Second-order bounds on the spin population of Mg in quartet MgP

MgP has a bond of 2.56 Å, with z pointing from Mg to P. Ĥ is the Coulomb Hamiltonian of 7 electrons (20 more are frozen) in 8 orbitals: 7σ² 8σ² 3π² 9σ¹ of Hartree–Fock (ROHF) in cc-pVTZ, and the 3 virtual combinations closest to the ANO-RCC-MB space. Its rounded integrals define a finite-basis problem, not the continuum one. Energies are in Eh, with totals counted from E(ROHF) = −540.333 Eh. The spin-averaged Fock levels are 7σ −0.683 (87% on P), 8σ −0.329 (76% on P), 3π −0.136 (95% on P), 9σ −0.117 (90% on Mg), 4π 0.083 (95% on Mg) and 10σ 0.207 (73% on Mg). Percentages are uncertified weights of orbitals on atoms and, below, of vectors in excitations i → a of the ROHF determinant (only the largest are listed).

ψ is the lowest of 352 ⁴A₂ states (in C₂v), and A is the spin population of Mg, n↑ − n↓ on that atom for the largest S_z. Operators are projected on these states. Atomic orbitals are the valence ANO-RCC-MB functions, projected on the active orbitals and Löwdin-orthogonalized. Enclose ⟨A⟩ in ψ with a width quadratic in the error of the trial states φ: configuration interaction truncated by excitation rank. A sharp floor under the second level may be used. Bounds are rounded outwards. Widths are taken from the printed bounds; other table entries, intermediate steps and diagnostics use unrounded values.

As exceptions, shares of the width and ratios quoted in the text come from the printed numbers. The bound s on the sine of φ's angle to ψ is rounded up.

The one-electron matrix of n↑ has the rounded eigenvalues 0 (×4), 1 (×4). Filling the unrounded ones from either end with 5 up spins and 2 down spins gives A₋ = −1 ≤ A ≤ A₊ = 4. The second ⁴A₂ level (67% 8σ → 9σ), rounded down, is β = 0.075. A verified Cholesky factorization of Ĥ − β plus a rank-one term proves that only ψ lies below it (this step needs the whole matrix, and is not timed below). Let E and a be the means in φ, r = (Ĥ − E)φ, σ = ‖r‖ and f = (A − a)φ. By Temple and Eckart, the sine of φ's angle to ψ is at most s = σ/√(σ² + (β − E)²).

For x ⊥ φ, subtracting [Ĥ, |x⟩⟨φ| − |φ⟩⟨x|] from A leaves ⟨A⟩ unchanged since ψ is an eigenstate (the hypervirial theorem). In φ, the mean becomes a′ = a − 2⟨r, x⟩ and the spread ρ = ‖f − Kx‖, where K is Ĥ − E projected off φ. Splitting ψ along and across φ then puts ⟨A⟩ between a′ ∓ 2sρ + s²(A∓ − a′ ∓ 2σ‖x‖), and solving Kx ≈ f removes the term linear in s.

CISDT has E = −0.0218 and σ = 0.006791, so s = 0.006791/√(0.006791² + 0.0968²) ≈ 0.0700. It has a = 0.7771, ‖f‖ = 0.7210 and ⟨r, f⟩ = −7.04×10⁻⁷. On f, K has mean 0.24051 and root mean square 0.33178, so the best multiple is x = (0.24051/0.33178²) f = 2.18 f, with ρ = 0.7210×√(1 − (0.24051/0.33178)²) ≈ 0.497. With x minimizing ρ among m vectors f, Kf, …:
m | ms | ρ | ‖x‖ | a′ | 2sρ | lower | upper
0 | – | 0.721 | 0 | 0.7771 | 0.101 | 0.66 | 0.90
1 | 3 | 0.497 | 1.58 | 0.7771 | 0.0695 | 0.69 | 0.87
2 | 7 | 0.310 | 3.50 | 0.7773 | 0.0434 | 0.72 | 0.84
4 | 12 | 0.163 | 4.87 | 0.7772 | 0.0228 | 0.745 | 0.817
8 | 17 | 0.0366 | 5.68 | 0.7771 | 0.00513 | 0.762 | 0.799
16 | 22 | 0.00110 | 5.75 | 0.7771 | 0.000154 | 0.767 | 0.794
32 | 31 | 2.50×10⁻⁷ | 5.75 | 0.7771 | 3.50×10⁻⁸ | 0.768 | 0.794

At m = 16 the bounds are 0.7771 − 0.000154 − 0.00489×(1.777 + 0.078) and 0.7771 + 0.000154 + 0.00489×(3.223 + 0.078). The two terms in ρ are then 1.1% of the width, against 84% at m = 0. The last x is 53% 8σ → 9σ, 16% 8σ → 10σ and 14% 3π → 4π, and its largest contributions to a′ − a are −8.0×10⁻⁵ (7σ² 8σ 9σ → 4π² 10σ²), 4.0×10⁻⁵ (7σ 8σ 9σ → 4π² 10σ) and 3.7×10⁻⁵ (8σ 3π² 9σ → 4π² 10σ²).

Diagonalization gives 0.7771, from which these errors are counted. Each row uses the first m within 15% of its best width, and the last column divides its width by 0.210, the distance from ROHF's 0.987 to the uncertified true 0.777 (A₋ or A₊ marks a bound no better than that):
φ | dimension | σ | s | error of a | of the last a′ | width at m = 0 | m used | lower | upper | relative width
ROHF | 1 | 0.104 | 0.811 | 0.21 | −0.013 | 5.0 | 0 | A₋ | A₊ | 24
CIS | 14 | 0.0972 | 0.773 | 0.054 | −0.0065 | 4.8 | 0 | A₋ | 3.8 | 23
CISD | 83 | 0.0291 | 0.291 | 0.012 | −0.00023 | 1.3 | 8 | 0.57 | 1.11 | 2.6
CISDT | 220 | 0.00679 | 0.0700 | −2.3×10⁻⁵ | −1.6×10⁻⁵ | 0.24 | 16 | 0.767 | 0.794 | 0.13
CISDTQ | 330 | 0.00172 | 0.0178 | 5.8×10⁻⁶ | −8.0×10⁻⁷ | 0.054 | 16 | 0.7765 | 0.7782 | 0.0081

For ROHF and CIS the commutator gains less than 15%. From CIS to CISDTQ, s falls 43-fold, the plain width 89-fold and the corrected one 2800-fold. The ROHF value, 0.98652, is first excluded by CISDT, and CISDTQ proves that correlation in this space lowers ⟨A⟩ by 0.2083 to 0.2101. ⟨A⟩ is positive, as CISD is the first to prove. Of the uncertified shift, −0.210, changes of spin occupation (chiefly 8σ +0.056, 3π −0.016, 9σ −0.068, 4π +0.013 and 10σ +0.012) supply −0.027. The other −0.183 is off-diagonal, A_pq times the spin density matrix, with its largest terms from 8σ–10σ (2×0.291×(−0.128) ≈ −0.074), 8σ–9σ (2×0.273×(−0.136) ≈ −0.074) and 7σ–10σ (2×0.302×(−0.0492) ≈ −0.030).

Changing Mg–P from 2.56 Å, with new orbitals, CISDTQ gives:
Mg–P | ROHF | range | s | m | ρ | a′ | lower | upper
2.20 Å | 1.09 | [−1, 4] | 0.015 | 16 | 0.00064 | 0.9904 | 0.9900 | 0.9911
3.50 Å | 0.08 | [−1, 4] | 0.0037 | 32 | 3.1×10⁻⁷ | 0.105187 | 0.105171 | 0.105239
4.10 Å | 0.03 | [−1, 4] | 0.0012 | 32 | 1.1×10⁻⁷ | 0.0273769 | 0.0273756 | 0.0273820

So ⟨A⟩ falls at each step from 2.20 Å to 4.10 Å.